Moment bounds for a triangle of two-orbital ions with eight electrons

The cluster has six orbitals and eight electrons, with model parameters in eV:
- ions A, B and C: orbitals a and b at ε = 0; U = 3, J = 0.7
Each atom has Σ εᵢnᵢ + U Σ nᵢ↑nᵢ↓, plus Kanamori's (U − 5J/2)nᵢnⱼ − 2J Sᵢ·Sⱼ + J(c†ᵢ↑c†ᵢ↓cⱼ↓cⱼ↑ + h.c.) for each pair of its orbitals. The hopping −t Σσ (c†ᵢσ cⱼσ + h.c.) has t = 0.6 for A(a)–B(a), B(a)–C(a) and A(a)–C(a).

E(S) is this finite model's lowest energy with total spin S, measured from 11.9 eV, the rounded minimum without hopping. Do high-degree operators on single atoms or bilinears between atoms give the better lower bound?

Bounds are rounded outwards (lower ones down, upper ones up, after a tiny safety margin that can shift even round values). Gaps and percentages come from the printed numbers, and those marked ≤ are rounded up.

Writing n(s) for n electrons with spin s, the interacting atoms have these lowest energies at and near their fillings:
- A, B and C: 1(1/2) at 0; 2(0) at 2.3; 2(1) at 0.9; 3(1/2) at 5.5; 4(0) at 11

Without hopping, a lowest state has 2(1) on A, 3(1/2) on B and 3(1/2) on C, at 0.9 + 5.5 + 5.5. With it, numerical eigenvectors give E(0) ≤ −0.64330, E(1) ≤ −0.82276 and E(2) ≤ −0.98247. For certified lower bounds we minimize ⟨H⟩ over symmetric moments that make ⟨X†Y⟩ positive semidefinite for X and Y in one list for the whole cluster, in a state annihilated by Σnᵢ − 8, by the total Sᶻ − S and S⁺, and by operators that lead to an impossible sector. The list always has 1, c, c† and the bilinears within each atom.

One route adds the bilinears between atoms, which gives the D, Q and G conditions. The other makes each interacting atom's density matrix positive, and adds the spin-½ parts of its cubic operators c†cc and quintic ones c†c†ccc, with adjoints, in which just one orbital, a hopping one, appears an odd number of times. For example, with A's orbitals numbered in order, the commutator of c₁↑ with that atom's energy is 3n₁↓c₁↑ + 0.9n₂↑c₁↑ + 1.6n₂↓c₁↑ − 0.7S⁻₂c₁↓ + 0.7c†₁↓c₂↓c₂↑. Spin dressing adds Sᶻc↑ + S⁻c↓, with an ion's spin and another atom's hopping electron.

constraints | moments for each S | seconds | E(0) ≥ | E(1) ≥ | E(2) ≥ | gap/|E(2)|
atomic density matrices | 20, 35, 35 | 0.2 | −1.801 | −1.801 | −1.201 | 22%
those + cubic | 34, 63, 63 | 0.3 | −1.320 | −1.283 | −0.9887 | 0.63%
those + cubic + quintic | 64, 123, 123 | 0.6 | −1.227 | −1.216 | −0.9887 | 0.63%
DQG | 27, 52, 52 | 0.3 | −1.082 | −1.034 | −0.98248 | ≤0.01%
DQG + atomic density matrices | 30, 57, 57 | 0.4 | −1.014 | −1.019 | −0.98248 | ≤0.01%
both routes | 70, 137, 137 | 0.8 | −0.987 | −0.967 | −0.98248 | ≤0.01%
both + spin dressing | 88, 177, 177 | 1.2 | −0.868 | −0.925 | −0.98248 | ≤0.01%

For the quintet, which hopping takes down to −0.982 eV, DQG ends within 0.01 meV, while the atomic route leaves 6.23 meV. The trial states put the triplet 159.71 meV above the quintet, and the table proves at least 57.47 meV. These are some uncertified optimal moments for S = 2, each rounded on its own, where a hop is Σσ (c†c + h.c.).

mean of | first row | with cubic | DQG | last row | trial state, symmetrized
electrons in A(a) | 1.333 | 1.351 | 1.333 | 1.333 | 1.333
electrons in A(b) | 1.333 | 1.316 | 1.333 | 1.333 | 1.333
spin squared on A | 1.167 | 1.193 | 1.195 | 1.195 | 1.195
hop A(a)–B(a) | 0.667 | 0.629 | 0.630 | 0.630 | 0.630
spin product of A and B | 0.417 | 0.403 | 0.403 | 0.403 | 0.403

Scaling every hopping changes the comparison as follows.

S | factor | E(S) ≤ | with cubic | gap | DQG | gap
0 | 0.25 | −0.1499 | −0.326 | 117% | −0.407 | 172%
0 | 0.5 | −0.2999 | −0.655 | 118% | −0.603 | 101%
0 | 2 | −2.1421 | −2.798 | 31% | −2.340 | 9.2%
0 | 4 | −6.7454 | −6.7973 | 0.77% | −6.7795 | 0.51%
1 | 0.25 | −0.1624 | −0.312 | 92% | −0.391 | 141%
1 | 0.5 | −0.3472 | −0.630 | 81% | −0.565 | 63%
1 | 2 | −2.2735 | −2.727 | 20% | −2.3682 | 4.2%
1 | 4 | −5.7010 | −5.948 | 4.3% | −5.7395 | 0.68%
2 | 0.25 | −0.19123 | −0.1969 | 3.0% | −0.19124 | ≤0.01%
2 | 0.5 | −0.43484 | −0.4421 | 1.7% | −0.43485 | ≤0.01%
2 | 2 | −2.14562 | −2.1499 | 0.20% | −2.14563 | ≤0.01%
2 | 4 | −4.52392 | −4.5265 | 0.057% | −4.52393 | ≤0.01%